A sum of squares for the XY model on a tetrahedron

Each site has a spin ½ with Pauli matrices X, Y, Z, and a string is a product of these. Enclose the lowest eigenvalue E₀ of
  (a) H = X₁X₂ + X₁X₃ + X₁X₄ + X₂X₃ + X₂X₄ + X₃X₄ − 3Y₁Y₂ − 3Y₁Y₃ − 3Y₁Y₄ − 3Y₂Y₃ − 3Y₂Y₄ − 3Y₃Y₄
  (b) H = X₁X₂ + X₁X₃ + X₁X₄ + X₂X₃ + X₂X₄ + X₃X₄ + Y₁Y₂ + Y₁Y₃ + Y₁Y₄ + Y₂Y₃ + Y₂Y₄ + Y₃Y₄
  (c) H = −3X₁X₂ − 2X₁X₃ − 3X₁X₄ − 3X₂X₃ − 2X₂X₄ − 3X₃X₄ − 3Y₁Y₂ − 2Y₁Y₃ − 3Y₁Y₄ − 3Y₂Y₃ − 2Y₂Y₄ − 3Y₃Y₄

Bounds are rounded outwards (lower ones down, upper ones up). Percentages come from the rounded numbers as printed.

(a) Giving each term its own lowest eigenvalue, E₀ ≥ −24. The aim is to write the energy as a constant plus squares A†A, whose means cannot be negative. H is unchanged by the site permutations (1 2 3 4) and (1 2). Average the ground state over the group that these generate, and write ≃ between operators that then have equal means. Then H ≃ 6X₁X₂ − 18Y₁Y₂. In A†A, two strings with real coefficients leave a cross term only if they commute, and a relative factor i reverses that. Take
  A₁ = 6 + X₁X₂ + X₂X₃ − 6Y₂Y₄
    A₁² = 74 + 12X₁X₂ + 12X₂X₃ − 72Y₂Y₄ + 2X₁X₃ ≃ 74 + 26X₁X₂ − 72Y₁Y₂
Let W = 7A₁², and compare it with the energy term by term:
operator | coefficient in W | in 30H
X₁X₂ | 7·26 = 182 | 180
Y₁Y₂ | 7·(−72) = −504 | −540
1 | 7·74 = 518 | 0
So 30H ≃ W − 518 − 2X₁X₂ − 36Y₁Y₂. As ⟨W⟩ ≥ 0 and no string's mean exceeds 1 in size, E₀ ≥ (−518 − 2 − 36)/30 = −278/15 ≥ −18.5334.

For an upper bound, take these blocks side by side (unnormalized, with Z = 1 on ↑):
  |↑⟩ − i|↓⟩ on site 1, with ⟨X₁⟩ = 0, ⟨Y₁⟩ = −1
  6|↑↑↑⟩ − 5i|↑↑↓⟩ − 5i|↑↓↑⟩ − 5|↑↓↓⟩ − 5i|↓↑↑⟩ − 5|↓↑↓⟩ − 5|↓↓↑⟩ + 6i|↓↓↓⟩ on sites 2, 3 and 4, with ⟨X₂⟩ = ⟨X₃⟩ = ⟨X₄⟩ = 0, ⟨Y₂⟩ = ⟨Y₃⟩ = ⟨Y₄⟩ = −110/111, ⟨X₂X₃⟩ = ⟨X₂X₄⟩ = ⟨X₃X₄⟩ = −10/111, ⟨Y₂Y₃⟩ = ⟨Y₂Y₄⟩ = ⟨Y₃Y₄⟩ = 110/111
A term's mean is the product of its parts' means in the blocks. This gives ⟨H⟩ = −10/111 − 10/111 − 10/111 − 3·(−1)·(−110/111) − 3·(−1)·(−110/111) − 3·(−1)·(−110/111) − 3·(110/111) − 3·(110/111) − 3·(110/111) = −670/37 ≤ −18.1081.

Hence −18.5334 ≤ E₀ ≤ −18.1081, a gap of 2.3% of the trial energy's depth below the spectrum's mean (at 0). Numerically (uncertified) E₀ ≈ −18.4222, so the upper bound has 74% of the slack.

(b) Term by term, E₀ ≥ −12. Average as before. Then H ≃ 6X₁X₂ + 6Y₁Y₂. Take
  A₁ = 1 + X₁X₄ + X₂X₄ + X₃X₄
    A₁² = 4 + 2X₁X₄ + 2X₂X₄ + 2X₃X₄ + 2X₁X₂ + 2X₁X₃ + 2X₂X₃ ≃ 4 + 12X₁X₂
  A₂ = 1 + Y₂Y₃ + Y₂Y₄ + Y₃Y₄
    A₂² = 4 + 4Y₂Y₃ + 4Y₂Y₄ + 4Y₃Y₄ ≃ 4 + 12Y₁Y₂
Let W = A₁² + A₂²:
operator | in W | in 2H
X₁X₂ | 12 | 12
Y₁Y₂ | 12 | 12
1 | 4 + 4 = 8 | 0
So 2H ≃ W − 8. As ⟨W⟩ ≥ 0, E₀ ≥ −4.

For an upper bound, take the state with X₂X₃ = Y₂Y₃ = X₁X₄ = Y₁Y₄ = −1. Only products of the fixed strings have nonzero means, so ⟨X₁X₂⟩ = ⟨X₁X₃⟩ = ⟨X₂X₄⟩ = ⟨X₃X₄⟩ = ⟨Y₁Y₂⟩ = ⟨Y₁Y₃⟩ = ⟨Y₂Y₄⟩ = ⟨Y₃Y₄⟩ = 0. This gives ⟨H⟩ = −1 − 1 − 1 − 1 = −4. The bounds meet, so E₀ = −4.

(c) Term by term, E₀ ≥ −32. H is unchanged by the site permutations (1 2 3 4) and (1 3). Average the ground state over the group that these generate, and write ≃ between operators that then have equal means. Then H ≃ −12X₁X₂ − 4X₁X₃ − 12Y₁Y₂ − 4Y₁Y₃. Take
  A₁ = 1 + 4Y₁Y₂ − 7Y₁Y₃ − 4iZ₁X₂Y₃ − Z₁Z₃
    A₁†A₁ = 83 + 8Y₁Y₂ − 14Y₁Y₃ − 2Z₁Z₃ − 56Y₂Y₃ − 56X₁X₂ − 14X₁X₃ + 8X₂X₃ ≃ 83 − 48Y₁Y₂ − 14Y₁Y₃ − 2Z₁Z₃ − 48X₁X₂ − 14X₁X₃
Let W = A₁†A₁:
operator | in W | in 4H
X₁X₂ | −48 | −48
X₁X₃ | −14 | −16
Y₁Y₂ | −48 | −48
Y₁Y₃ | −14 | −16
Z₁Z₃ | −2 | 0
1 | 83 | 0
So 4H ≃ W − 83 − 2X₁X₃ − 2Y₁Y₃ + 2Z₁Z₃. Thus E₀ ≥ (−83 − 2 − 2 − 2)/4 = −89/4 = −22.25.

For an upper bound, start from the state with X₁X₂ = Y₁Y₂ = X₃X₄ = Y₃Y₄ = 1. With c = cos θ and s = sin θ, U = exp(iθG/2) has U†PU = cP + i·sPG if P anticommutes with G. Apply U in turn for
  G = X₁Z₂Y₄, c₁ = 3/5, s₁ = −4/5
  G = X₂Z₃Y₄, c₂ = 21/29, s₂ = 20/29
  G = X₁Z₃Y₄, c₃ = 40/41, s₃ = 9/41
Only products of the fixed strings have nonzero means in the starting state, so ⟨X₁X₂⟩ = ⟨X₃X₄⟩ = c₁ = 3/5, ⟨X₁X₃⟩ = ⟨X₂X₄⟩ = c₁s₂c₃ + c₂s₃ = 669/1189, ⟨X₁X₄⟩ = ⟨X₂X₃⟩ = s₂c₃ + c₁c₂s₃ = 4567/5945, ⟨Y₁Y₂⟩ = ⟨Y₃Y₄⟩ = c₂c₃ − c₁s₂s₃ = 732/1189, ⟨Y₁Y₃⟩ = ⟨Y₂Y₄⟩ = −s₁c₂ = 84/145, ⟨Y₁Y₄⟩ = ⟨Y₂Y₃⟩ = −s₁c₃ = 32/41. This gives ⟨H⟩ = −3·(3/5) − 2·(669/1189) − 3·(4567/5945) − 3·(4567/5945) − 2·(669/1189) − 3·(3/5) − 3·(732/1189) − 2·(84/145) − 3·(32/41) − 3·(32/41) − 2·(84/145) − 3·(732/1189) ≤ −21.1539.

Hence −22.25 ≤ E₀ ≤ −21.1539, a gap of 5.2% of the trial energy's depth below the spectrum's mean (at 0). Numerically E₀ ≈ −21.4356, so the lower bound has 74% of the slack.